Order of two Bloch levels at K in a hexagonal lattice with space group P6₃cm

A particle in the infinite continuum has H = −∇² + V, with

V = −0.1 C₁ − 0.2 C₂ − 0.1 C₃
C₁ = cos x + cos y + cos(x − y)
C₂ = sin 2z
C₃ = [sin(2x − y) − sin(x − 2y) − sin(x + y)] sin z

The coordinates are the phases bᵢ·r of the cell's reciprocal basis, so ∇² = ∂x² + ∂x∂y + ∂y² + 0.5∂z², with energies in units of ħ²b₁²/2m. Reciprocal vectors G = (h, j, l) have integer entries, and |G|² = h² + hj + j² + 0.5l².

At Bloch vectors ±k, with k = (1/3, 1/3, 0), sector A is even under (x, y, z) → (−x, −x + y, z), and odd under (−x + y, y, z + π). Sector B is odd under (−x, −x + y, z) and (x, x − y, z + π). Bound their lowest levels, E_A and E_B, and Δ = E_B − E_A.

Bounds and percentage ranges are rounded outwards (lower limits down, upper ones up), and each term in a sum's upper bound is rounded up. Percentages, and bounds on Δ for this V, come from the printed numbers.

Term by term V ≥ −(0.1×3 + 0.2×1 + 0.1×3) = −0.8, and subdividing the cell proves V ≥ v = −0.501.

Sector A has symmetrized waves of kinetic energy 1/3, 5/6, 5/6, …, of which eight are needed.

function | kinetic energy t | mean square
f₁ = sin(2x/3 − y/3) − sin(x/3 − 2y/3) − sin(x/3 + y/3) | 1/3 | 3/2
f₂ = sin(4x/3 − 2y/3) − sin(2x/3 − 4y/3) − sin(2x/3 + 2y/3) | 4/3 | 3/2
f₃ = [cos(4x/3 − 2y/3) + cos(2x/3 − 4y/3) + cos(2x/3 + 2y/3)] sin z | 11/6 | 3/4
f₄ = sin(5x/3 − 4y/3) + sin(5x/3 − y/3) − sin(4x/3 − 5y/3) − sin(4x/3 + y/3) − sin(x/3 − 5y/3) − sin(x/3 + 4y/3) | 7/3 | 3
f₅ = [sin(2x/3 − y/3) − sin(x/3 − 2y/3) − sin(x/3 + y/3)] sin 2z | 7/3 | 3/4
f₆ = [cos(5x/3 − 4y/3) + cos(5x/3 − y/3) + cos(4x/3 − 5y/3) + cos(4x/3 + y/3) + cos(x/3 − 5y/3) + cos(x/3 + 4y/3)] sin z | 17/6 | 3/2
f₇ = [cos(7x/3 − 5y/3) + cos(7x/3 − 2y/3) + cos(5x/3 − 7y/3) + cos(5x/3 + 2y/3) + cos(2x/3 − 7y/3) + cos(2x/3 + 5y/3)] sin z | 29/6 | 3/2
f₈ = [cos(8x/3 − 4y/3) + cos(4x/3 − 8y/3) + cos(4x/3 + 4y/3)] sin z | 35/6 | 3/4

C₁f₁ = f₁ − f₂ + (1/2) f₄
C₂f₁ = f₅
C₃f₁ = (1/2) f₃ − (1/2) f₆ + (1/2) f₇ − (1/2) f₈
Vf₁ = −0.1 f₁ + 0.1 f₂ − 0.05 f₃ − 0.05 f₄ − 0.2 f₅ + 0.05 f₆ − 0.05 f₇ + 0.05 f₈

So f₁ has energy θ = 1/3 − 0.1 = 7/30, and squared couplings (after normalization) w₂ = 0.1² = 0.01, w₃ = 0.05²/2 = 0.00125, w₄ = 0.05²×2 = 0.005, w₅ = 0.2²/2 = 0.02, w₆ = 0.05² = 0.0025, w₇ = 0.05² = 0.0025 and w₈ = 0.05²/2 = 0.00125. W = V − v is nonnegative with mean 0.401 in f₁, so Cauchy–Schwarz gives W ≥ |Wf₁⟩⟨Wf₁|/⟨f₁, Wf₁⟩ (Aronszajn). This rank-one term lifts the lowest level of −∇² + v from −503/3000 to at least E, for any E between that and the next level, 997/3000, at which Σ w/(t + v − E) ≤ 0.401²/(E + 503/3000) − 0.401. At E = 0.201 the left side is 0.01/(947/1500) + 0.00125/(1697/1500) + 0.025/(2447/1500) + 0.0025/(3197/1500) + 0.0025/(6197/1500) + 0.00125/(7697/1500) ≤ 0.0159 + 0.0012 + 0.0154 + 0.0012 + 0.0007 + 0.0003 = 0.0347 and the right is at least 0.0351, so E_A ≥ 0.201. V averages 0 in f₂, so f₁ + u f₂ has energy (7/30 + 0.2 u + (4/3) u²)/(1 + u²), and u = −0.09 gives E_A ≤ 0.225.

Sector B starts at t = 1/3, 5/6, 5/6, …, of which eleven are needed.

function | t | mean square
g₁ = cos(2x/3 − y/3) − cos(x/3 + y/3) | 1/3 | 1
g₂ = cos(4x/3 − 2y/3) − cos(2x/3 + 2y/3) | 4/3 | 1
g₃ = sin(4x/3 − 2y/3) sin z + sin(2x/3 + 2y/3) sin z | 11/6 | 1/2
g₄ = cos(5x/3 − y/3) − cos(4x/3 + y/3) | 7/3 | 1
g₅ = cos(5x/3 − 4y/3) − cos(x/3 + 4y/3) | 7/3 | 1
g₆ = cos(2x/3 − y/3) sin 2z − cos(x/3 + y/3) sin 2z | 7/3 | 1/2
g₇ = sin(5x/3 − 4y/3) sin z + sin(x/3 + 4y/3) sin z | 17/6 | 1/2
g₈ = sin(4x/3 − 5y/3) sin z − sin(x/3 − 5y/3) sin z | 17/6 | 1/2
g₉ = sin(7x/3 − 2y/3) sin z + sin(5x/3 + 2y/3) sin z | 29/6 | 1/2
g₁₀ = sin(5x/3 − 7y/3) sin z − sin(2x/3 − 7y/3) sin z | 29/6 | 1/2
g₁₁ = sin(8x/3 − 4y/3) sin z + sin(4x/3 + 4y/3) sin z | 35/6 | 1/2

C₁g₁ = −(1/2) g₁ − (1/2) g₂ + (1/2) g₄ + (1/2) g₅
C₂g₁ = g₆
C₃g₁ = (1/2) g₃ − (1/2) g₇ + (1/2) g₈ − (1/2) g₉ − (1/2) g₁₀ + (1/2) g₁₁
Vg₁ = 0.05 g₁ + 0.05 g₂ − 0.05 g₃ − 0.05 g₄ − 0.05 g₅ − 0.2 g₆ + 0.05 g₇ − 0.05 g₈ + 0.05 g₉ + 0.05 g₁₀ − 0.05 g₁₁

Here θ = 1/3 + 0.05 = 23/60, and w₂ = 0.05² = 0.0025, w₃ = 0.05²/2 = 0.00125, w₄ = 0.05² = 0.0025, w₅ = 0.05² = 0.0025, w₆ = 0.2²/2 = 0.02, w₇ = 0.05²/2 = 0.00125, w₈ = 0.05²/2 = 0.00125, w₉ = 0.05²/2 = 0.00125, w₁₀ = 0.05²/2 = 0.00125 and w₁₁ = 0.05²/2 = 0.00125. Now W has mean 0.551, and E = 0.332 lies between −503/3000 and 997/3000. The sum is 0.0025/(1501/3000) + 0.00125/(3001/3000) + 0.025/(4501/3000) + 0.0025/(6001/3000) + 0.0025/(12001/3000) + 0.00125/(15001/3000) ≤ 0.0050 + 0.0013 + 0.0167 + 0.0013 + 0.0007 + 0.0003 = 0.0253, against 0.551²/(1499/3000) − 0.551 ≥ 0.0566, so E_B ≥ 0.332. V averages 0.05 in g₆, so g₁ + u g₆ has energy (23/60 − 0.2 u + (143/120) u²)/(1 + 0.5 u²), and u = 0.1 gives E_B ≤ 0.374.

So far 0.107 ≤ Δ ≤ 0.173, which already puts A lower. Now let P project on a sector's n functions of least kinetic energy, listed above or not. Ritz's upper bound ignores the rest. Schur's lower bound keeps the couplings to them, but lowers V to −0.501 among them. Aronszajn's lowers W = V + 0.501 ≥ 0 to WP(PWP)⁻¹PW, and also bounds the second level, which Temple's inequality needs.

sector | n | Ritz (upper) | Schur | Aronszajn | Temple | (upper − best lower)/splitting | time
A | 1 | 0.234 | 0.199 | 0.201 | −0.196 | 21% | 6 ms
A | 3 | 0.234 | 0.199 | 0.201 | 0.120 | 21% | 5 ms
A | 9 | 0.2110 | 0.2090 | 0.2090 | 0.1953 | 1.3% | 6 ms
A | 20 | 0.20953 | 0.20924 | 0.20924 | 0.20592 | 0.19% | 8 ms
A | 46 | 0.2092704 | 0.2092688 | 0.2092688 | 0.2092343 | 0.0010% | 12 ms
B | 1 | 0.384 | 0.332 | 0.332 | no bound | 33% | 4 ms
B | 3 | 0.384 | 0.357 | 0.358 | 0.291 | 17% | 5 ms
B | 11 | 0.3672 | 0.3647 | 0.3647 | 0.3500 | 1.6% | 6 ms
B | 28 | 0.36594 | 0.36504 | 0.36504 | 0.35644 | 0.58% | 9 ms
B | 62 | 0.365147 | 0.365134 | 0.365134 | 0.364930 | 0.0083% | 19 ms
B | 138 | 0.36513564 | 0.36513558 | 0.36513558 | 0.36513399 | 3.8×10⁻⁵% | 61 ms

Hence 0.15586518 ≤ Δ ≤ 0.15586684, and A is lower. Among all the levels at this k (uncertified), E_A is band 1 and E_B is shared by bands 2 and 3.

First-order perturbation theory gives Δ = 0.15. Second order gives 7/30 − 0.01/1 − 0.00125/1.5 − 0.025/2 − 0.0025/2.5 − 0.0025/4.5 − 0.00125/5.5 ≈ 0.208217 for A, which is provably too low, by 0.67% to 0.68% of |Δ|. For B it gives 23/60 − 0.0025/1 − 0.00125/1.5 − 0.025/2 − 0.0025/2.5 − 0.0025/4.5 − 0.00125/5.5 ≈ 0.365717, which is provably too high, by about 0.37% of |Δ|.

By Hellmann–Feynman, ⟨C⟩ is a level's slope in that term's amplitude. The means in the converged states are uncertified, and the last column is proved.

term | mean in f₁ | in state A | in g₁ | in state B | Δ without the term
C₁ | 1 | 1.23 | −1/2 | −0.39 | [−0.000001, 0.000001]
C₂ | 0 | 0.10 | 0 | 0.10 | [0.155, 0.156]
C₃ | 0 | 0.04 | 0 | 0.06 | [0.156, 0.157]